Testing twelve moments of four fermion modes

The c are fermion operators, and n = c†c. Does any state have these means?
  (a) ⟨n₂⟩ = 0.1, ⟨n₃⟩ = 0.85, ⟨n₁n₃⟩ = 0.8, ⟨n₂n₃⟩ = 0, ⟨n₂n₄⟩ = 0.05, ⟨n₃n₄⟩ = 0.05, ⟨c†₂c₃⟩ = −0.15, ⟨n₃c†₁c₂⟩ = 0, ⟨n₃c†₁c₄⟩ = 0.2, ⟨n₃c†₂c₄⟩ = 0, ⟨n₄c†₂c₃⟩ = 0.05, ⟨c†₁c†₂c₄c₃⟩ = 0.05
  (b) ⟨n₂⟩ = 0.66, ⟨n₃⟩ = 0.66, ⟨n₁n₃⟩ = 0.22, ⟨n₂n₃⟩ = 0.32, ⟨n₂n₄⟩ = 0.32, ⟨n₃n₄⟩ = 0.32, ⟨c†₂c₃⟩ = 0.3, ⟨n₃c†₁c₂⟩ = 0.08, ⟨n₃c†₁c₄⟩ = −0.18, ⟨n₃c†₂c₄⟩ = −0.32, ⟨n₄c†₂c₃⟩ = 0.32, ⟨c†₁c†₂c₄c₃⟩ = −0.08
  (c) ⟨n₂⟩ = 0.55, ⟨n₃⟩ = 0.3, ⟨n₁n₃⟩ = 0.1, ⟨n₂n₃⟩ = 0.25, ⟨n₂n₄⟩ = 0.05, ⟨n₃n₄⟩ = 0.05, ⟨c†₂c₃⟩ = 0.25, ⟨n₃c†₁c₂⟩ = −0.1, ⟨n₃c†₁c₄⟩ = −0.1, ⟨n₃c†₂c₄⟩ = 0.05, ⟨n₄c†₂c₃⟩ = −0.05, ⟨c†₁c†₂c₄c₃⟩ = 0.15
  (d) ⟨n₂⟩ = 0.2, ⟨n₃⟩ = 0.3, ⟨n₁n₃⟩ = 0.05, ⟨n₂n₃⟩ = 0, ⟨n₂n₄⟩ = 0.05, ⟨n₃n₄⟩ = 0.05, ⟨c†₂c₃⟩ = −0.1, ⟨n₃c†₁c₂⟩ = 0, ⟨n₃c†₁c₄⟩ = −0.25, ⟨n₃c†₂c₄⟩ = 0.2, ⟨n₄c†₂c₃⟩ = −0.05, ⟨c†₁c†₂c₄c₃⟩ = −0.05

(a) For A = x₁·c†₁c₃ + x₂·c†₂c₃ + x₃·c†₄c₂ + x₄·c†₄c₃ with real x, every state has ⟨A†A⟩ = xᵀMx ≥ 0 (the G condition). Here Mᵢⱼ is the real part of ⟨Oᵢ†Oⱼ⟩, for the operators O in A. The given means are real, so the adjoint of each operator has the same mean:
  M₁₁ = ⟨n₃⟩ − ⟨n₁n₃⟩; M₁₂ = −⟨n₃c†₁c₂⟩; M₁₃ = ⟨c†₁c†₂c₄c₃⟩; M₁₄ = −⟨n₃c†₁c₄⟩
  M₂₂ = ⟨n₃⟩ − ⟨n₂n₃⟩; M₂₃ = 0; M₂₄ = −⟨n₃c†₂c₄⟩
  M₃₃ = ⟨n₂⟩ − ⟨n₂n₄⟩; M₃₄ = ⟨c†₂c₃⟩ − ⟨n₄c†₂c₃⟩
  M₄₄ = ⟨n₃⟩ − ⟨n₃n₄⟩
With the given numbers, M = [[0.05, 0, 0.05, −0.2], [0, 0.85, 0, 0], [0.05, 0, 0.05, −0.2], [−0.2, 0, −0.2, 0.8]]. No principal 2 × 2 minor is negative. Completing squares,
  20xᵀMx = 17x₂² + (x₁ + x₃ − 4x₄)².

No square has a negative coefficient, which proves nothing by itself. But the means are those of −|1100⟩ + 4|1010⟩ + |1001⟩ − |0101⟩ − |0011⟩ (created in the order of the modes), of squared norm 20.

(b) With the given numbers, M = [[0.44, −0.08, −0.08, 0.18], [−0.08, 0.34, 0, 0.32], [−0.08, 0, 0.34, −0.02], [0.18, 0.32, −0.02, 0.34]]. Completing squares,
  50xᵀMx = (1/17)(−4x₁ + 17x₂ + 16x₄)² + (1/17)(−4x₁ + 17x₃ − x₄)² + (1/544)(213x₁ + 32x₄)² − (2025/32)x₁².

The squared forms are independent, so a negative coefficient makes xᵀMx negative for some x, and no state has these means. For example, A = c†₁c₃ + c†₂c₃ − c†₄c₃ demands 3⟨n₃⟩ − ⟨n₁n₃⟩ − ⟨n₂n₃⟩ − ⟨n₃n₄⟩ − 2⟨n₃c†₁c₂⟩ + 2⟨n₃c†₁c₄⟩ + 2⟨n₃c†₂c₄⟩ ≥ 0, but 3·0.66 − 0.22 − 0.32 − 0.32 − 2·0.08 + 2·(−0.18) + 2·(−0.32) = −0.04.

(c) With the given numbers, M = [[0.2, 0.1, 0.15, 0.1], [0.1, 0.05, 0, −0.05], [0.15, 0, 0.5, 0.3], [0.1, −0.05, 0.3, 0.25]]. Completing squares,
  20xᵀMx = (2x₁ + x₂ − x₄)² + (2x₁ + 3x₃ + 2x₄)² + (−3x₁ + x₃)² − 13x₁².

No state has these means: A = c†₁c₃ − 2c†₂c₃ − c†₄c₃ demands 6⟨n₃⟩ − ⟨n₁n₃⟩ − 4⟨n₂n₃⟩ − ⟨n₃n₄⟩ + 4⟨n₃c†₁c₂⟩ + 2⟨n₃c†₁c₄⟩ − 4⟨n₃c†₂c₄⟩ ≥ 0, but 6·0.3 − 0.1 − 4·0.25 − 0.05 + 4·(−0.1) + 2·(−0.1) − 4·0.05 = −0.15.

(d) With the given numbers, M = [[0.25, 0, −0.05, 0.25], [0, 0.3, 0, −0.2], [−0.05, 0, 0.15, −0.05], [0.25, −0.2, −0.05, 0.25]]. Completing squares,
  20xᵀMx = (2/3)(3x₂ − 2x₄)² + (1/3)(−x₁ + 3x₃ − x₄)² + (14/3)(x₁ + x₄)² − (8/3)x₄².

No state has these means: A = c†₁c₃ − c†₂c₃ − c†₄c₃ demands 3⟨n₃⟩ − ⟨n₁n₃⟩ − ⟨n₂n₃⟩ − ⟨n₃n₄⟩ + 2⟨n₃c†₁c₂⟩ + 2⟨n₃c†₁c₄⟩ − 2⟨n₃c†₂c₄⟩ ≥ 0, but 3·0.3 − 0.05 − 0.05 + 2·(−0.25) − 2·0.2 = −0.1.